Stability against breakup of a negative biexciton with hole mass 1.5 and electron mass 1 in a plane

Five point charges move in a continuous plane, with H = Σ pᵢ²/2mᵢ + Σᵢ<ⱼ qᵢqⱼ/rᵢⱼ and ħ = 1. Particles 1 to 5 have charges +1, +1, −1, −1, −1 and masses 1.5, 1.5, 1, 1, 1. E is the bottom of the spectrum, at zero total momentum. No exclusion principle is imposed, as if identical particles were bosons or all had different internal states. Labels such as 13 name groups of particles. Is there a bound state, and by how much?

All bounds are rounded outwards (lower ones down, upper ones up). Percentages come from the printed numbers and, except the first trial function's, are rounded down.

By the HVZ theorem the continuum starts at the lowest breakup into two fragments. A trial energy proves binding only against lower bounds on those. A fragment with no attraction counts as 0, and a pair with attraction −g/r and ν = 1/mᵢ + 1/mⱼ has −2g²/ν. Triples are bounded below by a verified local energy (Barta) or by their pairs, and quadruples by a splitting into triples. Upper bounds come from Gaussians or from their own breakups. Rounded outwards:
13, 14, 15, 23, 24, 25: g = 1, ν = 5/3, energy −1.2
123, 124, 125: [−1.36635, −1.35622], at least 13% below its pair 13
134, 135, 145, 234, 235, 245: [−1.35096, −1.33978], at least 11% below its pair 13
1234, 1235, 1245: [−3.08886, −2.63734]
1345, 2345: [−1.80463, −1.33978]

The breakups, up to symmetry, are:
fragments | their charges | energy
1234 + 5 | 0, −1 | [−3.08886, −2.63734]
134 + 25 | −1, 0 | [−2.55096, −2.53978]
123 + 45 | +1, −2 | [−1.36635, −1.35622]
1345 + 2 | −2, +1 | [−1.80463, −1.33978]
345 + 12 | −3, +2 | 0
The lowest is 1234 + 5.

A first trial function is exp(−Σ aᵢⱼrᵢⱼ²), with a₁₃ = a₁₄ = a₁₅ = a₂₃ = a₂₄ = a₂₅ = 0.15 and the rest zero. Its kinetic energy is Σaν ≈ (6 × 0.15 × 5/3) ≈ 1.500. Each ⟨1/r⟩ is √(2π/Ω), where Ω is the pair's resistance in a network of conductances aᵢⱼ: Ω₁₂ = 4.444, Ω₁₃ = Ω₁₄ = Ω₁₅ = Ω₂₃ = Ω₂₄ = Ω₂₅ = 4.444, Ω₃₄ = Ω₃₅ = Ω₄₅ = 6.667. The potential energy is 1.189 − 6 × 1.189 + 3 × 0.9708 ≈ −3.033. The total, about −1.533, is 50% short of −3.08886.

Sums of such Gaussians, symmetrized and with every aᵢⱼ locally optimized as a random search adds terms, under a growing cap on their widths, give in ball arithmetic the upper bounds U. Margins are relative, and rounded down.
Gaussians | U | margin below −3.08886 | below −2.63734 (no proof) | seconds
1 | −2.417 | −21.8% | −8.36% | 0.03
4 | −2.833 | −8.29% | 7.41% | 0.09
12 | −2.940 | −4.82% | 11.4% | 0.9
35 | −2.96493 | −4.02% | 12.4% | 2.3
100 | −2.96837 | −3.91% | 12.5% | 10
300 | −2.96877 | −3.89% | 12.5% | 73

The best U is 0.33 below the fragments' own upper bound, but two upper bounds prove nothing. Binding stays unproved until 1234 + 5 can be shown to lie above −2.96877. A separate splitting of H into triples gives E ≥ −4.4493, so the binding energy is at most 1.82.

In the last trial state (⟨1/r⟩ is rounded so as to raise the energy, and ⟨r⟩ is uncertified):
pairs | qᵢqⱼ | ⟨1/r⟩ | ⟨r⟩ | ⟨r⟩ of the pair alone
12 | +1 | 1.1002 | 1.37 | –
13, 14, 15, 23, 24, 25 | −1 | 1.6124 | 1.31 | 0.833
34, 35, 45 | +1 | 0.87906 | 1.77 | –